A lower bound worked in full for SO²⁺, (4e, 4o)

The bond length is set to 1.38 Å. H is the Coulomb Hamiltonian of 4 electrons in the 4 natural orbitals of a ¹A₁ CASSCF/cc-pVDZ solution, with 9 inner orbitals (7 a₁, 1 b₁, 1 b₂) kept full.

Orbitals (C2v labels; main atomic weights):
1 (b₁), 2 (b₂): π; O 2p 64%, S 3p 33%
3 (b₁), 4 (b₂): π*; S 3p 60%, O 2p 34%

With E_pq = Σ_σ a†_pσ a_qσ, and leaving out the constant energy of the nuclei and inner orbitals, H = Σ h_pq E_pq + ½ Σ (pq|rs)(E_pq E_rs − δ_qr E_ps). The integrals below, rounded to whole millihartrees (mEh), define this finite model, whose lower bounds say nothing about the continuum. Those not related to them by permutation symmetry are zero.
h₁₁ = −2949, h₂₂ = −2949, h₃₃ = −2504, h₄₄ = −2504, h₁₃ = −350, h₂₄ = −350
(11|11) = 586, (22|22) = 586, (33|33) = 566, (44|44) = 566, (11|22) = 538, (11|33) = 558, (11|44) = 515, (22|33) = 515, (22|44) = 558, (33|44) = 518
(12|12) = 24, (13|13) = 190, (14|14) = 18, (23|23) = 18, (24|24) = 190, (34|34) = 24
(11|13) = 125, (11|24) = 112, (12|14) = 7, (12|23) = 7, (12|34) = 21, (13|22) = 112, (13|24) = 154, (13|33) = 84, (13|44) = 79, (14|23) = 18, (14|34) = 3, (22|24) = 125, (23|34) = 3, (24|33) = 79, (24|44) = 84

Enclose its lowest singlet energy E by a trial state and a certificate short enough to check.

Energy bounds are rounded outwards (lower ones down, upper ones up), and floors on eigenvalues and the certificate's constant are rounded down. Gaps come from the printed energies.

The determinant Φ with occupations |2200⟩ has E₀ = 2h₁₁ + 2h₂₂ + (11|11) + (22|22) + 4(11|22) − 2(12|12) = −8520. These orthogonal functions have its spin:
E₃₁E₄₂Φ, with squared norm 4 and coupling to Φ 4(13|24) − 2(14|23) = 580
E₃₁²Φ/2, with coupling to Φ (13|13) = 190, lies −2h₁₁ + 2h₃₃ − (11|11) + (33|33) − 4(11|22) + 4(22|33) + 2(12|12) − 2(23|23) = 790 above it
E₄₂²Φ/2, with coupling to Φ (24|24) = 190
E₃₁²E₄₂²Φ/4, with coupling to Φ 0
On Φ and these, H − E₀ has the lower triangle [0; 580, 4616; 190, 574, 790; 190, 574, 0, 790; 0, 580, 190, 190, 1660]. The coefficients 1, −0.08, −0.17, −0.17, 0.06 give E ≤ −8520 − 122.914/1.087 ≤ −8633.07. Full CI, which is numerically exact, gives E ≤ −8637.579, so the correlation energy E₀ − E is 117.579 mEh.

On 4 electrons, H is a sum over pairs of K = (h + h′)/3 + v, where h and h′ act on the pair's two electrons and v is their repulsion. A singlet has on average 3 singlet and 3 triplet pairs. Each costs at least K's lowest eigenvalue for its spin (the D condition). The normalized pair 11 has 2×(−2949)/3 + 586 = −1380.0, and 12 has (−2949 − 2949)/3 + 538 ± 24. Here are K's blocks, as rounded lower triangles, each with a floor on its eigenvalues that was proved by exact elimination.
Singlet 11, 13, 22, 24, 33, 44: [−1380.0; 11.8, −1069.7; 24.0, 9.9, −1380.0; 9.9, 39.0, 11.8, −1069.7; 190.0, −46.2, 18.0, 4.2, −1103.3; 18.0, 4.2, 190.0, −46.2, 24.0, −1103.3] ≥ −1487.9
Singlet 12, 14, 23, 34: [−1404.0; 2.3, −1284.7; 2.3, 175.0, −1284.7; 172.0, −34.7, −34.7, −1127.3] ≥ −1488.0
Triplet 12, 14, 23, 34: [−1452.0; −11.7, −1320.7; 11.7, −133.0, −1320.7; 136.0, −40.7, 40.7, −1175.3] ≥ −1507.8
Triplet 13, 24: [−1449.7; 3.0, −1449.7] ≥ −1452.7
So E ≥ −3×1488.0 − 3×1507.8 = −8987.4, a gap of 298% of the correlation energy.

Holes give the Q condition. The full shell has the Fock elements F₁₁ = −2949 + 586 + 2×538 − 24 + 2×558 − 190 + 2×515 − 18 = 627, F₂₂ = −2949 + 586 + 2×538 − 24 + 2×515 − 18 + 2×558 − 190 = 627, F₃₃ = −2504 + 566 + 2×558 − 190 + 2×515 − 18 + 2×518 − 24 = 1012, F₄₄ = −2504 + 566 + 2×515 − 18 + 2×558 − 190 + 2×518 − 24 = 1012, F₁₃ = 231 and F₂₄ = 231, and the energy tr(h + F) = −7628. Its 4 holes have −F for h and the same repulsion, and form 3 singlet and 3 triplet pairs.
Singlet 11, 13, 22, 24, 33, 44: [168.0; 67.9, 201.7; 24.0, 9.9, 168.0; 9.9, 39.0, 67.9, 201.7; 190.0, 9.9, 18.0, 4.2, −108.7; 18.0, 4.2, 190.0, 9.9, 24.0, −108.7] ≥ −216.2
Singlet 12, 14, 23, 34: [144.0; 42.0, −13.3; 42.0, 175.0, −13.3; 172.0, 5.0, 5.0, −132.7] ≥ −216.1
Triplet 12, 14, 23, 34: [96.0; 28.0, −49.3; −28.0, −133.0, −49.3; 136.0, −1.0, 1.0, −180.7] ≥ −237.2
Triplet 13, 24: [−178.3; 3.0, −178.3] ≥ −181.4
So E ≥ −7628 − 3×216.2 − 3×237.2 = −8988.2, a gap of 298%.

Subtracting squares first does better. Let γ_pq = ⟨E_pq⟩ and Γ_pq,rs = Σ_στ ⟨a†_pσ a†_qτ a_sτ a_rσ⟩ = Γ_qp,sr = Γ_rs,pq in a real state, so that ⟨H⟩ = Σ h_pq γ_pq + ½ Σ (pr|qs) Γ_pq,rs. ‖B‖² is ⟨B†B⟩ summed over any spin components, and P†_pq = a†_p↑a†_q↓ + a†_q↑a†_p↓ (one term if p = q).
s₁ = ‖E₂₄ + 0.57E₁₃ + 0.3E₃₁ + 0.29E₄₂‖² = 0.09γ₁₁ + 0.0841γ₂₂ + 0.3249γ₃₃ + γ₄₄ + 0.4149Γ₁₃,₃₁ + 1.0841Γ₂₄,₄₂ + 0.342Γ₁₁,₃₃ + 0.9306Γ₁₂,₃₄ + 1.314Γ₁₄,₃₂ + 0.58Γ₂₂,₄₄
s₂ = ‖P†₁₄ + 0.99P†₁₂ + 0.15P†₃₄‖² = 4.0052 − 1.9801γ₁₁ − 0.9801γ₂₂ − 0.0225γ₃₃ − 1.0225γ₄₄ − 0.3γ₁₃ − 1.98γ₂₄ + 0.9801Γ₁₂,₁₂ + 0.9801Γ₁₂,₂₁ + Γ₁₄,₁₄ + Γ₁₄,₄₁ + 0.0225Γ₃₄,₃₄ + 0.0225Γ₃₄,₄₃ + 1.98Γ₁₂,₁₄ + 0.297Γ₁₂,₃₄ + 1.98Γ₁₂,₄₁ + 0.297Γ₁₂,₄₃ + 0.3Γ₁₄,₃₄ + 0.3Γ₁₄,₄₃
s₃ = ‖P†₁₁ + 0.41P†₂₂ + 0.24P†₃₃ + 0.11P†₄₄‖² = 1.2378 − γ₁₁ − 0.1681γ₂₂ − 0.0576γ₃₃ − 0.0121γ₄₄ + 0.5Γ₁₁,₁₁ + 0.08405Γ₂₂,₂₂ + 0.0288Γ₃₃,₃₃ + 0.00605Γ₄₄,₄₄ + 0.41Γ₁₁,₂₂ + 0.24Γ₁₁,₃₃ + 0.11Γ₁₁,₄₄ + 0.0984Γ₂₂,₃₃ + 0.0451Γ₂₂,₄₄ + 0.0264Γ₃₃,₄₄
s₄ = ‖E₁₃ − 0.26E₄₄ + 0.21E₃₁ + 0.19E₄₂‖² = 0.0441γ₁₁ + 0.0361γ₂₂ + γ₃₃ + 0.0676γ₄₄ − 0.0988γ₂₄ + 1.0441Γ₁₃,₃₁ + 0.0361Γ₂₄,₄₂ + 0.0676Γ₄₄,₄₄ + 0.42Γ₁₁,₃₃ + 0.38Γ₁₂,₃₄ + 0.0798Γ₁₄,₃₂ − 0.6292Γ₁₄,₃₄ − 0.0988Γ₂₄,₄₄
s₅ = ‖P†₂₄ + 0.75P†₁₃ + 0.69P†₂₂ + 0.29P†₁₁‖² = 3.6852 − 0.6466γ₁₁ − 1.4761γ₂₂ − 0.5625γ₃₃ − γ₄₄ − 0.435γ₁₃ − 1.38γ₂₄ + 0.04205Γ₁₁,₁₁ + 0.5625Γ₁₃,₁₃ + 0.5625Γ₁₃,₃₁ + 0.23805Γ₂₂,₂₂ + Γ₂₄,₂₄ + Γ₂₄,₄₂ + 0.435Γ₁₁,₁₃ + 0.2001Γ₁₁,₂₂ + 0.58Γ₁₁,₂₄ + 1.035Γ₁₃,₂₂ + 1.5Γ₁₃,₂₄ + 1.5Γ₁₃,₄₂ + 1.38Γ₂₂,₂₄
s₆ = ‖P†₂₂ − 0.99P†₁₁ − 0.79P†₁₃ + 0.2P†₂₄‖² = 3.3083 − 1.6042γ₁₁ − 1.04γ₂₂ − 0.6241γ₃₃ − 0.04γ₄₄ − 1.5642γ₁₃ − 0.4γ₂₄ + 0.49005Γ₁₁,₁₁ + 0.6241Γ₁₃,₁₃ + 0.6241Γ₁₃,₃₁ + 0.5Γ₂₂,₂₂ + 0.04Γ₂₄,₂₄ + 0.04Γ₂₄,₄₂ + 1.5642Γ₁₁,₁₃ − 0.99Γ₁₁,₂₂ − 0.396Γ₁₁,₂₄ − 1.58Γ₁₃,₂₂ − 0.316Γ₁₃,₂₄ − 0.316Γ₁₃,₄₂ + 0.4Γ₂₂,₂₄
s₇ = ‖P†₁₄ − 0.96P†₁₂ − 0.27P†₃₄‖² = 3.989 − 1.9216γ₁₁ − 0.9216γ₂₂ − 0.0729γ₃₃ − 1.0729γ₄₄ + 0.54γ₁₃ + 1.92γ₂₄ + 0.9216Γ₁₂,₁₂ + 0.9216Γ₁₂,₂₁ + Γ₁₄,₁₄ + Γ₁₄,₄₁ + 0.0729Γ₃₄,₃₄ + 0.0729Γ₃₄,₄₃ − 1.92Γ₁₂,₁₄ + 0.5184Γ₁₂,₃₄ − 1.92Γ₁₂,₄₁ + 0.5184Γ₁₂,₄₃ − 0.54Γ₁₄,₃₄ − 0.54Γ₁₄,₄₃
s₈ = ‖P†₂₂ − 0.42P†₁₁ + 0.2P†₄₄ − 0.06P†₃₃‖² = 1.22 − 0.1764γ₁₁ − γ₂₂ − 0.0036γ₃₃ − 0.04γ₄₄ + 0.0882Γ₁₁,₁₁ + 0.5Γ₂₂,₂₂ + 0.0018Γ₃₃,₃₃ + 0.02Γ₄₄,₄₄ − 0.42Γ₁₁,₂₂ + 0.0252Γ₁₁,₃₃ − 0.084Γ₁₁,₄₄ − 0.06Γ₂₂,₃₃ + 0.2Γ₂₂,₄₄ − 0.012Γ₃₃,₄₄
s₉ = ‖E₂₃ + 0.65E₄₃ + 0.49E₂₁‖² = 0.2401γ₁₁ + 1.4225γ₃₃ + 0.98γ₁₃ + 0.2401Γ₁₂,₂₁ + Γ₂₃,₃₂ + 0.4225Γ₃₄,₄₃ + 0.98Γ₁₂,₂₃ + 0.637Γ₁₄,₂₃ + 1.3Γ₂₃,₃₄
s₁₀ = ‖E₂₁ − 0.97E₂₃ + 0.73E₄₃‖² = γ₁₁ + 1.4738γ₃₃ − 1.94γ₁₃ + Γ₁₂,₂₁ + 0.9409Γ₂₃,₃₂ + 0.5329Γ₃₄,₄₃ − 1.94Γ₁₂,₂₃ + 1.46Γ₁₄,₂₃ − 1.4162Γ₂₃,₃₄

In ⟨H⟩ − 234s₁ − 25.1s₂ − 127s₃ − 134s₄ − 30s₅ − 9s₆ − 21s₇ − 67s₈ − 44.7s₉ − 10.8s₁₀, these coefficients change:
constant: −4.0052×25.1 − 1.2378×127 − 3.6852×30 − 3.3083×9 − 3.989×21 − 1.22×67 ≥ −563.58
γ₁₁: −2949 − 0.09×234 + 1.9801×25.1 + 127 − 0.0441×134 + 0.6466×30 + 1.6042×9 + 1.9216×21 + 0.1764×67 − 0.2401×44.7 − 10.8 ≈ −2734.79
γ₂₂: −2949 − 0.0841×234 + 0.9801×25.1 + 0.1681×127 − 0.0361×134 + 1.4761×30 + 1.04×9 + 0.9216×21 + 67 ≈ −2787.57
γ₃₃: −2504 − 0.3249×234 + 0.0225×25.1 + 0.0576×127 − 134 + 0.5625×30 + 0.6241×9 + 0.0729×21 + 0.0036×67 − 1.4225×44.7 − 1.4738×10.8 ≈ −2761.39
γ₄₄: −2504 − 234 + 1.0225×25.1 + 0.0121×127 − 0.0676×134 + 30 + 0.04×9 + 1.0729×21 + 0.04×67 ≈ −2664.29
γ₁₃: −700 + 0.3×25.1 + 0.435×30 + 1.5642×9 − 0.54×21 − 0.98×44.7 + 1.94×10.8 ≈ −699.54
γ₂₄: −700 + 1.98×25.1 + 0.0988×134 + 1.38×30 + 0.4×9 − 1.92×21 ≈ −632.38
Γ₁₁,₁₁: 293 − 0.5×127 − 0.04205×30 − 0.49005×9 − 0.0882×67 ≈ 217.92
Γ₁₂,₁₂: 538 − 0.9801×25.1 − 0.9216×21 ≈ 494.05
Γ₁₂,₂₁: 24 − 0.9801×25.1 − 0.9216×21 − 0.2401×44.7 − 10.8 ≈ −41.49
Γ₁₃,₁₃: 558 − 0.5625×30 − 0.6241×9 ≈ 535.51
Γ₁₃,₃₁: 190 − 0.4149×234 − 1.0441×134 − 0.5625×30 − 0.6241×9 ≈ −69.49
Γ₁₄,₁₄: 515 − 25.1 − 21 = 468.9
Γ₁₄,₄₁: 18 − 25.1 − 21 = −28.1
Γ₂₂,₂₂: 293 − 0.08405×127 − 0.23805×30 − 0.5×9 − 0.5×67 ≈ 237.18
Γ₂₃,₃₂: 18 − 44.7 − 0.9409×10.8 ≈ −36.86
Γ₂₄,₂₄: 558 − 30 − 0.04×9 = 527.64
Γ₂₄,₄₂: 190 − 1.0841×234 − 0.0361×134 − 30 − 0.04×9 ≈ −98.88
Γ₃₃,₃₃: 283 − 0.0288×127 − 0.0018×67 ≈ 279.22
Γ₃₄,₃₄: 518 − 0.0225×25.1 − 0.0729×21 ≈ 515.9
Γ₃₄,₄₃: 24 − 0.0225×25.1 − 0.0729×21 − 0.4225×44.7 − 0.5329×10.8 ≈ −2.74
Γ₄₄,₄₄: 283 − 0.00605×127 − 0.0676×134 − 0.02×67 ≈ 271.83
Γ₁₁,₁₃: 250 − 0.435×30 − 1.5642×9 ≈ 222.87
Γ₁₁,₂₂: 24 − 0.41×127 − 0.2001×30 + 0.99×9 + 0.42×67 ≈ 2.98
Γ₁₁,₂₄: 14 − 0.58×30 + 0.396×9 ≈ 0.16
Γ₁₁,₃₃: 190 − 0.342×234 − 0.24×127 − 0.42×134 − 0.0252×67 ≈ 21.52
Γ₁₁,₄₄: 18 − 0.11×127 + 0.084×67 ≈ 9.66
Γ₁₂,₁₄: 224 − 1.98×25.1 + 1.92×21 ≈ 214.62
Γ₁₂,₂₃: 14 − 0.98×44.7 + 1.94×10.8 ≈ −8.85
Γ₁₂,₃₄: 308 − 0.9306×234 − 0.297×25.1 − 0.38×134 − 0.5184×21 ≈ 20.98
Γ₁₂,₄₁: 14 − 1.98×25.1 + 1.92×21 ≈ 4.62
Γ₁₂,₄₃: 36 − 0.297×25.1 − 0.5184×21 ≈ 17.66
Γ₁₃,₂₂: 14 − 1.035×30 + 1.58×9 = −2.83
Γ₁₃,₂₄: 42 − 1.5×30 + 0.316×9 ≈ −0.16
Γ₁₃,₄₂: 36 − 1.5×30 + 0.316×9 ≈ −6.16
Γ₁₄,₂₃: 42 − 0.637×44.7 − 1.46×10.8 ≈ −2.24
Γ₁₄,₃₂: 308 − 1.314×234 − 0.0798×134 ≈ −10.17
Γ₁₄,₃₄: 158 − 0.3×25.1 + 0.6292×134 + 0.54×21 ≈ 246.12
Γ₁₄,₄₃: 6 − 0.3×25.1 + 0.54×21 = 9.81
Γ₂₂,₂₄: 250 − 1.38×30 − 0.4×9 = 205
Γ₂₂,₃₃: 18 − 0.0984×127 + 0.06×67 ≈ 9.52
Γ₂₂,₄₄: 190 − 0.58×234 − 0.0451×127 − 0.2×67 ≈ 35.15
Γ₂₃,₃₄: 6 − 1.3×44.7 + 1.4162×10.8 ≈ −36.82
Γ₂₄,₄₄: 168 + 0.0988×134 ≈ 181.24
Γ₃₃,₄₄: 24 − 0.0264×127 + 0.012×67 ≈ 21.45
Sharing each, unrounded, among its equal moments gives new integrals, and a new K.
Singlet 11, 13, 22, 24, 33, 44: [−1387.36; −7.29, −1366.04; 2.98, −2.00, −1384.01; 0.12, −3.16, −4.10, −1388.52; 21.52, −46.09, 9.52, 4.24, −1282.48; 9.66, 4.24, 35.15, −20.90, 21.45, −1232.52] ≥ −1392.31
Singlet 12, 14, 23, 34: [−1388.23; 4.22, −1358.89; −9.02, −6.21, −1371.51; 19.32, 11.38, −44.80, −1295.39] ≥ −1392.28
Triplet 12, 14, 23, 34: [−1305.26; −0.40, −1302.69; 0.16, 3.96, −1297.79; 1.66, 1.57, 7.99, −1289.92] ≥ −1305.58
Triplet 13, 24: [−1227.06; 3.00, −1190.77] ≥ −1227.31
So E ≥ −563.58 − 3×1392.31 − 3×1305.58 = −8657.25, a gap of 17%, and with the short trial state −8657.25 ≤ E ≤ −8633.07.

What each square buys, with the weights optimized afresh each time:
square | E ≥ with those up to it | E ≥ with all but it
s₁ | −8750.8 | −8950
s₂ | −8743.1 | −8692.3
s₃ | −8729.2 | −8721.5
s₄ | −8720.6 | −8696.7
s₅ | −8704.2 | −8683.4
s₆ | −8697.9 | −8664.8
s₇ | −8689.3 | −8689.2
s₈ | −8682.8 | −8682.4
s₉ | −8675.4 | −8679.5
s₁₀ | −8656.8 | −8675.4

A semidefinite program over all squares of aa, a†a† and a†a (DQG) certifies −8642.81 (a gap of 4.4%, in 0.03 s). Adding T1 and T2′, the sums of two squares of cubic operators whose three-electron terms cancel, gives −8639.315 (a gap of 1.5%, in 0.06 s).